Weighted Anderson clusters for the spin-(1, ½, 2) Heisenberg strip of corner-sharing triangles with pendant spins

Each cell n ∈ ℤ has spins aₙ, bₙ and cₙ of lengths 1, ½ and 2 (ħ = 1), and

H = Σₙ [aₙ·bₙ + bₙ·aₙ₊₁ + 0.5 aₙ·aₙ₊₁ + 2 bₙ·cₙ].

Bound the ground-state energy per cell, e, by sharing each coupling among its copies in a finite cluster, equally and then optimally.

Gaps come from the printed, rounded bounds.

If the translates of K add up to H, then e is at least K's lowest level. All bounds are verified and rounded outwards. On the consecutive sites a₁, b₁, c₁, a₂, b₂ (written a₁…b₂), equal shares give

K = (1/2) (a₁·b₁ + a₂·b₂ + a₁·a₂) + b₁·a₂ + 2 b₁·c₁.

The lowest sectors of K begin at −3.153 for total spin 0 (3 multiplets), −4.354 for 1 (8), −4.337 for 2 (10) and −3.853 for 3 (8). So e ≥ −4.354.

The lowest multiplet has ⟨a₁·b₁⟩ = 0.39 and ⟨a₂·b₂⟩ = −0.76. To first order, moving part of a positive coupling to a copy with a higher mean raises the level. Optimizing and rounding gives

K = a₁·b₁ + b₁·a₂ + 0.5 a₁·a₂ + 2 b₁·c₁.

The lowest sectors of K begin at −4 for total spin 1, −4 for 2, −3.908 for 3 and −3.342 for 4. So e ≥ −4. These shares leave b₂ out altogether.

Matrix-product states of bond dimension χ give e ≤ −3.690 (χ = 2), −3.802 (χ = 4), −3.820 (χ = 8), −3.825 (χ = 16), −3.827 (χ = 32) and −3.828 (χ = 48). For 8 of the 13 clusters tried, picked by their results, the table has the lower bound with equal shares, that level's total spin, and the bound with optimized shares. A gap is the distance to −3.828 as a fraction of |e| ≈ 3.828.

cluster | spins | states | equal shares | total spin | gap | optimized | gap | time
a₁…a₂ | 4 | 90 | −4 | 3/2 | 4.5% | −4 | 4.5% | 0.01 s
c₁…a₃ | 5 | 450 | −4 | degenerate | 4.5% | −4 | 4.5% | 0.01 s
a₁…c₂ | 6 | 900 | −4.243 | 3 | 11% | −4 | 4.5% | 0.05 s
b₁…b₃ | 7 | 1800 | −4.456 | 7/2 | 16% | −4.00001 | 4.5% | 0.1 s
a₁…a₃ | 7 | 2700 | −3.911 | 4 | 2.2% | −3.901 | 1.9% | 0.2 s
c₁…c₃ | 7 | 4500 | −4.243 | degenerate | 11% | −4.00001 | 4.5% | 0.1 s
c₁…a₄ | 8 | 13500 | −3.911 | degenerate | 2.2% | −3.901 | 1.9% | 1 s
a₁…c₃ | 9 | 27000 | −4.030 | 7/2 | 5.3% | −3.901 | 1.9% | 41 s

So −3.901 ≤ e ≤ −3.828. The lower bound comes from the row a₁…a₃, whose shares are listed below. The cluster b₁…b₃, which cuts a₁·b₁, a₁·a₂ on the left and b₃·a₄, a₃·a₄, b₃·c₃ on the right, leaves an optimized gap of 0.17201, which is 2.4 times the 0.073 of a₁…a₃, which cuts b₀·a₁, a₀·a₁ on the left and a₃·b₃, a₃·a₄ on the right. On a₁…a₃ optimizing gains 0.010. With the rest kept equal, reweighting aₙ·bₙ and bₙ·aₙ₊₁ alone recovers over 99.9% of the unrounded gain; aₙ·aₙ₊₁ alone, under 0.1%; bₙ·cₙ alone, under 0.1%.

On a₁…a₃, the rounded shares below, listed from left to right, prove e ≥ −3.901. At the optimum, some state of the lowest level gives all copies of a term one mean. The means are uncertified.

term | copies' means at equal shares | new shares | common mean at the optimum | trial state
aₙ·bₙ | −0.22, −0.04 | 0.45, 0.55 | −0.145 | −0.144
bₙ·aₙ₊₁ | −0.04, −0.22 | 0.56, 0.44 | −0.145 | −0.145
aₙ·aₙ₊₁ | −1.40, −1.40 | 0.25, 0.25 | −1.325 | −1.190
bₙ·cₙ | −1.48, −1.48 | 1, 1 | −1.474 | −1.472

With coupling J on bₙ·cₙ, the cluster a₁…b₂ has these rounded best shares. The upper bounds use χ ≤ 16.

J | equal-share bound | shares of aₙ·bₙ | e ≥ | e ≤
0.5 | −2.212 | 1, 0 | −1.883 | −1.710
1 | −2.896 | 1, 0 | −2.5 | −2.380
3 | −5.839 | 1, 0 | −5.5 | −5.304
4 | −7.331 | 1, 0 | −7 | −6.793